Delsarte–Yudin and Cohn–Woo three-point bounds for 32 particles on the sphere S³ with the exponential repulsion exp(−4r)

N = 32 classical particles lie on the unit sphere in ℝ⁴, and r is the chord between two. The energy E sums exp(−4r) over all 496 pairs, and E₀ is its minimum.

Bounds are rounded outwards (lower ones down, upper ones up). The percentages that pairs and triples leave or close come from the printed bounds.

Write exp(−4r) as f(t), with t = x·y = 1 − r²/2. The zonal polynomials of S³ are P₁ = t, P₂ = (4t² − 1)/3, P₃ = 2t³ − t, P₄ = (16t⁴ − 12t² + 1)/5, P₅ = (16t⁵ − 16t³ + 3t)/3, P₆ = (64t⁶ − 80t⁴ + 24t² − 1)/7, P₇ = 16t⁷ − 24t⁵ + 10t³ − t, … By the addition theorem, each structure factor S_k = 1 + (1/16) Σ_pairs P_k(t) is a sum of squares. For h = Σ c_k P_k,
E = 512 c₀ − 16 h(1) + Σ_pairs (f − h) + 16 Σ_(k≥1) c_k S_k,
so E₀ ≥ 512 c₀ − 16 h(1) if h ≤ f and c₁, c₂, … ≥ 0.

Where should h touch f? The uniform moments are ⟨t^j⟩ = 0, 1/4, 0, 1/8, 0, 5/64, 0, … If S₁ to S_m vanished, a particle's 31 partners would have Σ t^j = 32⟨t^j⟩ − 1 = −1, 7, −1, 3, −1, 3/2, −1, … up to j = m. Rule m, the Gauss or Radau quadrature for these sums, puts w partners at each root t of a polynomial. As f's derivatives are nonnegative, its Hermite interpolant there is an h ≤ f. Each has c_k ≥ 0, and proves E₀ ≥ 16 Σ w f. The last column is the rule's own 1 + Σ w P_(m+1)(t), which no real configuration can make negative. All entries are calculated from the unrounded t and w.
m | polynomial | t (w) | f(t) | lower bound | S_(m+1)
1 | 31t + 1 | −1/31 (31) | 0.003191 | 1.58 | −9.3
2 | (t + 1)(5t − 1) | −1 (6), 1/5 (25) | 0.0003355, 0.006348 | 2.57 | −9.6
3 | 9t² + t − 2 | −0.530 (14.74), 0.419 (16.26) | 0.0009140, 0.01341 | 3.705 | −4.3
4 | (t + 1)(6t² − t − 1) | −1 (2), −1/3 (16.2), 1/2 (12.8) | 0.0003355, 0.001456, 0.01832 | 4.139 | −3.6
5 | 18t³ + 6t² − 7t − 1 | −0.752 (6.36), −0.134 (14.33), 0.553 (10.31) | 0.0005598, 0.002422, 0.02273 | 4.3621 | −0.51
6 | (t + 1)(24t³ + 6t² − 9t − 1) | −1 (0.4), −0.700 (6.76), −0.107 (13.77), 0.557 (10.06) | 0.0003355, 0.0006257, 0.002603, 0.02319 | 4.3768 | 3.3
At m = 7, 8t⁴ + 40t³ + 9t² − 15t − 2 has a root outside (−1, 1). Rule 6 has S₈ = 3.9, S₉ = −2.0, S₁₀ = 0.38, S₁₁ = 1.1, S₁₂ = 1.2. Imposing S_k ≥ 0 up to k = 22 gives 4.3840.

For an explicit h of degree 6, round the nodes to −1, −0.7, −0.7, −0.1, −0.1, 0.55, 0.55 (doubled where h is tangent). Calculated unrounded and shown to 7 decimals, f's divided differences are
order 0: 0.0003355, 0.0006263, 0.0006263, 0.0026506, 0.0026506, 0.0224889, 0.0224889
order 1: 0.0009696, 0.0013587, 0.0033738, 0.0071482, 0.0305204, 0.0948216
order 2: 0.0012971, 0.0033586, 0.0062906, 0.0359573, 0.0989248
order 3: 0.0022905, 0.0048868, 0.0237333, 0.0968732
order 4: 0.0028848, 0.0150772, 0.0585119
order 5: 0.0078661, 0.0347477
order 6: 0.017343
h = 0.0003355 + 0.0009696(t + 1) + 0.0012971(t + 1)(t + 0.7) + 0.0022905(t + 1)(t + 0.7)² + 0.0028848(t + 1)(t + 0.7)²(t + 0.1) + 0.0078661(t + 1)(t + 0.7)²(t + 0.1)² + 0.017343(t + 1)(t + 0.7)²(t + 0.1)²(t − 0.55)
= 0.0034685 + 0.0093519t + 0.0134743t² + 0.0209917t³ + 0.0398124t⁴ + 0.0434193t⁵ + 0.017343t⁶
= 0.0131686 + 0.0334163 P₁ + 0.0398168 P₂ + 0.0322055 P₃ + 0.019216 P₄ + 0.0081411 P₅ + 0.0018969 P₆.
Here f − h = (t + 1)(t + 0.7)²(t + 0.1)²(t − 0.55)² f⁽⁷⁾(ξ)/5040 ≥ 0, h(1) = 0.147861 and E₀ ≥ 4.376.

Could real particles follow rule 6? Call its shells A, B, C, D. The polynomials ℓ_a = Σ ℓ_ak P_k that are 1 on shell a and 0 on the others are −0.05 − 0.3 P₁ − 0.45 P₂ − 1.2 P₃, 0.3483 − 0.0444 P₁ + 1.8428 P₂ + 2.2355 P₃, 0.2967 − 0.7184 P₁ − 2.4352 P₂ − 1.42 P₃, 0.405 + 1.0628 P₁ + 1.0424 P₂ + 0.3845 P₃. Sums of their products would be uniform averages, so a pair in shell c, at t, would carry 32 Σ ℓ_ak ℓ_bk P_k(t)/n_k − ℓ_a(1)δ_bc − ℓ_b(1)δ_ac triangles with the other sides a and b, where n_k = 1, 4, 9, 16 counts harmonics. The table uses the unrounded t and ℓ, and takes each triangle on one of its sides.
ab on c | Gram determinant | count
AA on A | −4 | 1.2
AB on A | −2.892 | −2.629
AC on A | −1.225 | 2.566
AD on A | −0.196 | −1.737
BB on A | −1.963 | 5.946
BC on A | −0.652 | −6.555
BD on A | −0.021 | 10.002
CC on A | −0.046 | 15.74
CD on A | −0.203 | 2.02
DD on A | −1.242 | −0.221
BB on B | −1.159 | −0.888
BC on B | −0.097 | 2.203
BD on B | 0.255 | 4.097
CC on B | 0.471 | 6.743
CD on B | 0.271 | 5.214
DD on B | −0.547 | 0.162
CC on C | 0.963 | 4.644
CD on C | 0.679 | 4.36
DD on C | 0.301 | 3.085
DD on D | 0.415 | 4.743
The count is negative for AB on A, AD on A, BC on A, DD on A and BB on B. The count is positive, although a negative determinant forbids the triangle, for AA on A, AC on A, BB on A, BD on A, CC on A, CD on A, BC on B and DD on B.

For three distinct particles x, y, z let u = x·y, v = x·z, p = y·z − uv and q = (1 − u²)(1 − v²). The zonal polynomials of the azimuths about x become Q₀ = 1, Q₁ = p, Q₂ = (3p² − q)/2, Q₃ = (5p³ − 3pq)/2, Q₄ = (35p⁴ − 30p²q + 3q²)/8, Q₅ = (63p⁵ − 70p³q + 15pq²)/8, … Averaged over triples, M_k[i, j] = 30⟨u^i v^j Q_k⟩ + ⟨u^(i+j) (1 − u²)^k⟩ is positive semidefinite, by the same addition theorem, and the Gram determinant requires q ≥ p². A semidefinite program adds this up to total degree D, and interval arithmetic verifies its bound.
D | moments | nearest shells t (w) with w > 0.06, uncertified | lower bound | seconds
12 | 101 | …, −0.51 (2.5), −0.24 (5.2), −0.03 (8.8), 0.55 (7.3), 0.58 (2.6) | 4.3864 | 1.1
14 | 146 | …, −0.27 (7.2), −0.02 (7.5), 0.23 (0.6), 0.56 (8.8), 0.62 (0.8) | 4.3946 | 4.2
16 | 203 | …, −0.16 (8.1), 0.07 (4.5), 0.38 (0.4), 0.57 (9), 0.63 (0.2) | 4.3983 | 12

The best of 1000 numerical descents has, numerically, 7 kinds of site, with t from −0.929 to 0.628. Its verified energy gives 4.3983 ≤ E₀ ≤ 4.4331. Random positions average 8.785, so the correlation energy (the amount that the upper bound saves) is 4.352. Pairs alone leave 1.1% of the correlation energy. Triples close 4.9% of that at D = 12, 21.6% at D = 14 and 29.1% at D = 16, leaving 0.80%.

At D = 14 the gain over pairs (uncertified) falls to 25% without M₁, 58% without M₂, 51% without M₃ and 79% without M₅. It stays above 95% without any one of q ≥ p², M₀ and M₄. These tests don't cover the other constraints. At D = 16, S₁ to S₁₀ are 0, 0, 0, 0.0012, 0.00068, 0.20, 3.6, 1.8, 0.21, 0.33 in the relaxed optimum (where 0 means under 10⁻⁴) and 1.6×10⁻⁶, 0.00027, 0.0075, 0.014, 0.038, 0.41, 3.3, 1.7, 0.28, 0.73 in the trial. On the trial, the certificate's slack comes from penalized triangles (39%), M₄ (19%), M₂ (10%), M₃ (10%), M₅ (9%), M₁ (8%) and smaller terms (5%). No pair's slack can exceed the gap, so interval bounds on it show that a ground state has every r ≥ 0.33.